The order of the levels of a one-electron model of Ne²⁺

In the continuum in three dimensions, H = −½∇² + V(r) in atomic units, with V(r) = −(3 + 7/(1 + 2.2(e^(1.4r) − 1)))/r. The parameters are round model values. A level's label starts with its number of radial nodes plus ℓ + 1. In what order do the bound levels come, as 8 spin-½ particles fill them, and how short a proof does each step have?

Bounds are rounded outwards (lower ones down, upper ones up), and each staircase's heights away from the curve that it bounds, sometimes with an extra margin. Gaps between levels come from the printed numbers.

At a fixed energy ε, w = √r times the radial function obeys w″ = Qw in the variable ln r, with Q = (ℓ + ½)² + 2r²(V − ε). By Sturm's theorem its zeros count the sector's levels below ε, and raising Q can only remove zeros. So a staircase above Q can prove that one level is below ε, and a staircase below Q that the next is above. The table lists consecutive levels from a validated integration, with the running number of states. It then gives the gap to the next level, between the middles of their intervals and relative to the lower one's binding energy, a separating ε, and the fewest steps found for the two staircases, with at most 60 each and round radii.

level | E between | states | gap | ε | steps
1s | −33.92 and −33.91 | 2 | 89% | −13 | 5 + 4
2s | −3.823 and −3.822 | 4 | 21% | −3.3 | 37 + 25
2p | −3.037 and −3.036 | 10 | 68% | −2 | 7 + 7
3s | −0.9800 and −0.9799 | 12 | 18% | −0.86 | 34 + 34
3p | −0.8042 and −0.8041 | 18 | 28% | −0.65 | 13 + 6
3d | −0.5781 and −0.5780 | 28 | 23% | −0.54 | 17 + 19
4s | −0.4465 and −0.4464 | 30 | 13% | −0.41 | 57 + 45
4p | −0.3886 and −0.3885 | 36 | 19% | −0.34 | 21 + 16
4d | −0.3131 and −0.3130 | 46 | – | – | –
In this model the 8 particles leave two places free in 2p.

Three of these pairs of staircases are written out below. On a step of height ±k², let a be k times its length in ln r. Then y = w′/w becomes k(y + k tanh a)/(k + y tanh a) for +k², and k(y − k tan a)/(k + y tan a) for −k². A finite first step starts w at y = k, and the last step adds a zero if it's entered with y < −k. A wall is an infinitely high step, which starts w at zero or ends the count. Each row gives the radius where a step ends, its height (proved in interval arithmetic), a, the new y and the zeros so far. The proof itself uses unrounded a and y.

For 2p < −2, Q = 2.25 − 6r + 4r² − 70r/(11e^(1.4r) − 6), and a staircase above Q must give at least one zero:
r | height | a | y | zeros
0.145 | 2.26 | – | 1.503 | 0
0.26 | 0.11 | 0.1937 | 0.8392 | 0
0.41 | −0.89 | 0.4297 | 0.2890 | 0
0.97 | −1.65 | 1.106 | −1.569 | 0
1.35 | 0.03 | 0.05726 | −3.236 | 0
2.15 | 7.15 | 1.244 | 39.38 | 1
∞ | wall | – | – | 1

For 3s > −2, Q = 0.25 − 6r + 4r² − 70r/(11e^(1.4r) − 6), and a staircase below Q must give at most two zeros:
r | height | a | y | zeros
0.0081 | 0.09 | – | 0.3000 | 0
0.0235 | −0.2 | 0.4763 | 0.05144 | 0
0.049 | −0.63 | 0.5832 | −0.4529 | 0
0.098 | −1.34 | 0.8024 | −2.773 | 0
1.5 | −4.1 | 5.524 | −0.3709 | 2
2.1 | −1.01 | 0.3382 | −0.8323 | 2
∞ | 4.56 | – | k ≈ 2.135 | 2

For 3p < −0.65, Q = 2.25 − 6r + 1.3r² − 70r/(11e^(1.4r) − 6), and a staircase above Q must give at least two zeros:
r | height | a | y | zeros
0.098 | 2.26 | – | 1.503 | 0
0.175 | 0.64 | 0.4639 | 1.020 | 0
0.255 | −0.28 | 0.1992 | 0.6572 | 0
0.34 | −1.03 | 0.2920 | 0.2948 | 0
0.44 | −1.67 | 0.3332 | −0.1413 | 0
0.58 | −2.28 | 0.4171 | −0.8455 | 0
1.4 | −2.95 | 1.514 | 4.061 | 1
2.65 | −4.93 | 1.417 | −0.8013 | 1
3.2 | −3.87 | 0.3710 | −1.862 | 1
3.8 | −1.89 | 0.2363 | −3.253 | 1
4.7 | 2.73 | 0.3512 | −8.032 | 1
7.2 | 26.45 | 2.194 | 5.761 | 2
∞ | wall | – | – | 2

For 3d > −0.65, Q = 6.25 − 6r + 1.3r² − 70r/(11e^(1.4r) − 6), and a staircase below Q must give no zeros:
r | height | a | y | zeros
0.56 | 1.13 | – | 1.063 | 0
0.9 | −0.02 | 0.06710 | 0.7000 | 0
1.25 | −0.75 | 0.2845 | 0.3613 | 0
3.5 | −1.36 | 1.201 | −1.470 | 0
4.9 | 1 | 0.3365 | −2.191 | 0
∞ | 8.03 | – | k ≈ 2.834 | 0

For 3d < −0.54, Q = 6.25 − 6r + 1.08r² − 70r/(11e^(1.4r) − 6), and a staircase above Q must give at least one zero:
r | height | a | y | zeros
0.33 | 6.26 | – | 2.502 | 0
0.55 | 2.38 | 0.7881 | 1.702 | 0
0.74 | 1.11 | 0.3126 | 1.357 | 0
0.93 | 0.33 | 0.1313 | 1.095 | 0
1.1 | −0.28 | 0.08883 | 0.8845 | 0
1.3 | −0.74 | 0.1437 | 0.6616 | 0
1.5 | −1.19 | 0.1561 | 0.4472 | 0
1.75 | −1.57 | 0.1932 | 0.1889 | 0
2.1 | −1.95 | 0.2546 | −0.1686 | 0
3 | −2.31 | 0.5421 | −1.162 | 0
3.4 | −1.85 | 0.1702 | −1.635 | 0
3.9 | −0.82 | 0.1242 | −2.258 | 0
4.4 | 0.7 | 0.1009 | −2.983 | 0
5.1 | 3.72 | 0.2848 | −4.288 | 0
6.1 | 9.83 | 0.5614 | −8.856 | 0
8.9 | 38.4 | 2.341 | 6.883 | 1
∞ | wall | – | – | 1

For 4s > −0.54, Q = 0.25 − 6r + 1.08r² − 70r/(11e^(1.4r) − 6), and a staircase below Q must give at most three zeros:
r | height | a | y | zeros
0.0045 | 0.16 | – | 0.4000 | 0
0.0105 | 0.04 | 0.1695 | 0.3246 | 0
0.018 | −0.1 | 0.1704 | 0.2296 | 0
0.0275 | −0.27 | 0.2202 | 0.1031 | 0
0.039 | −0.47 | 0.2395 | −0.06205 | 0
0.053 | −0.7 | 0.2566 | −0.2872 | 0
0.073 | −1.01 | 0.3218 | −0.6877 | 0
0.099 | −1.38 | 0.3579 | −1.443 | 0
0.14 | −1.9 | 0.4776 | −4.707 | 0
0.34 | −3.7 | 1.707 | 0.4952 | 1
0.45 | −4.39 | 0.5873 | −0.7773 | 1
0.62 | −5.21 | 0.7315 | −4.070 | 1
1.45 | −7.49 | 2.325 | −0.4484 | 2
3.9 | −8.5 | 2.885 | 0.3054 | 3
4.6 | −6.83 | 0.4314 | −0.8519 | 3
5.3 | −4.55 | 0.3022 | −1.732 | 3
6.1 | −1.24 | 0.1565 | −2.529 | 3
7.3 | 3.82 | 0.3510 | −3.318 | 3
∞ | 14 | – | k ≈ 3.742 | 3